A two-dimensional donor in a disc with a harmonic potential and a Robin wall: Temple and Lehmann bounds

In effective atomic units, H = −½∇² − 1/r + 0.005r² acts in the 2D continuum region r < 4, with ∂ψ/∂r = −0.25ψ at r = 4. States go as e^(imφ). Enclose E, the second level with m = −2. Levels are counted within that sector.

Bounds, including intermediate ones, are rounded outwards (lower ones down, upper ones up). Gaps and percentages come from the printed numbers.

If E < ρ ≤ E₃, the third level, then (H − E)(H − ρ) ≥ 0. That gives Temple's E ≥ ⟨H⟩ − variance/(ρ − ⟨H⟩) whenever ⟨H⟩ < ρ. A polynomial with two nodes whose local energy Hψ/ψ is proved to exceed 2.61 shows that E₃ does too. Rounding down, take ρ = 2.6.

Put r = 4x and write the radial function as r² f(x). On 0 < x < 1,
  Hf = [−25x f″ − 125f′ − (200 − 64x³)f]/(800x).
The measure is x⁵ dx, and f needs f′(1) = −3f(1). The first three basis functions are
  f₁ = 4 − 3x,  Hf₁ = −(17/32)/x + 3/4 + (8/25)x² − (6/25)x³
  f₂ = 5x − 4x²,  Hf₂ = −(25/32)/x + 1/4 + x + (2/5)x³ − (8/25)x⁴
  f₃ = 6x² − 5x³,  Hf₃ = −9/4 + (57/32)x + (5/4)x² + (12/25)x⁴ − (2/5)x⁵
i, j | ⟨fᵢ, fⱼ⟩ | ⟨fᵢ, Hfⱼ⟩ | ⟨Hfᵢ, Hfⱼ⟩
1, 1 | 61/168 | 6361/168000 | 9177489/985600000
1, 2 | 53/168 | 214153/5544000 | ≈0.0151435041
2, 2 | 101/360 | 7171/158400 | ≈0.0273177330
1, 3 | 5/18 | 281959/7392000 | ≈0.0191712951
2, 3 | 83/330 | 2796869/57657600 | ≈0.0364161655
3, 3 | 151/660 | 87799/1601600 | ≈0.0514588013

The 2×2 secular equation ε² − 1.14725ε + 0.0947457 ≈ 0 has roots 0.089580 and 1.0577 (rounded up), so E ≤ 1.0577. Lehmann's vector, which maximizes the Temple bound, is near
  f = 17f₁ − 20f₂ = 68 − 151x + 80x²,
  Hf = (211/32)/x + 31/4 − 20x + (136/25)x² − (302/25)x³ + (32/5)x⁴,
with ⟨H⟩ ≈ 1.05740 and variance 0.1431. Subtracting 0.1431/1.543 ≈ 0.09274 gives E ≥ 0.9646.
The 3×3 secular equation ε³ − 3.88705ε² + 3.15278ε − 0.251535 ≈ 0 has roots 0.089412, 1.0088 and 2.7890 (rounded up), so E ≤ 1.0088. Lehmann's vector is near
  f = 11f₁ − 19f₂ + 7f₃ = 44 − 128x + 118x² − 35x³,
  Hf = 9/x − 49/4 − (209/32)x + (1227/100)x² − (256/25)x³ + (236/25)x⁴ − (14/5)x⁵,
with ⟨H⟩ ≈ 1.00858 and variance 0.01566. Subtracting 0.01566/1.591 ≈ 0.00984 gives E ≥ 0.99874.

More polynomials close the gap, which is given relative to Δ = E₃ − E ≈ 1.61:
functions | Ritz upper | Temple with Ritz's vector | Lehmann lower | gap/Δ | seconds
2 | 1.058 | 0.964 | 0.964 | 0.058 | 0.002
3 | 1.0088 | 0.9987 | 0.9995 | 0.0058 | 0.004
4 | 1.00558 | 1.00311 | 1.00476 | 5.1e-4 | 0.005
5 | 1.005155 | 1.005125 | 1.005136 | 1.2e-5 | 0.007
7 | 1.005150918 | 1.005150902 | 1.005150906 | 7.5e-9 | 0.009

At ρ = 2.6, raising the lower bound from 0.9995 to 1.005150906 closes 61% of the 3-function gap.

Local-energy bounds on the same level as the outer wall moves:
outer wall's r | lower | upper
2.8 | 2.2701 | 2.2702
3.6 | 1.2815 | 1.2816
4 | 1.0051 | 1.0052
5.2 | 0.5528 | 0.5529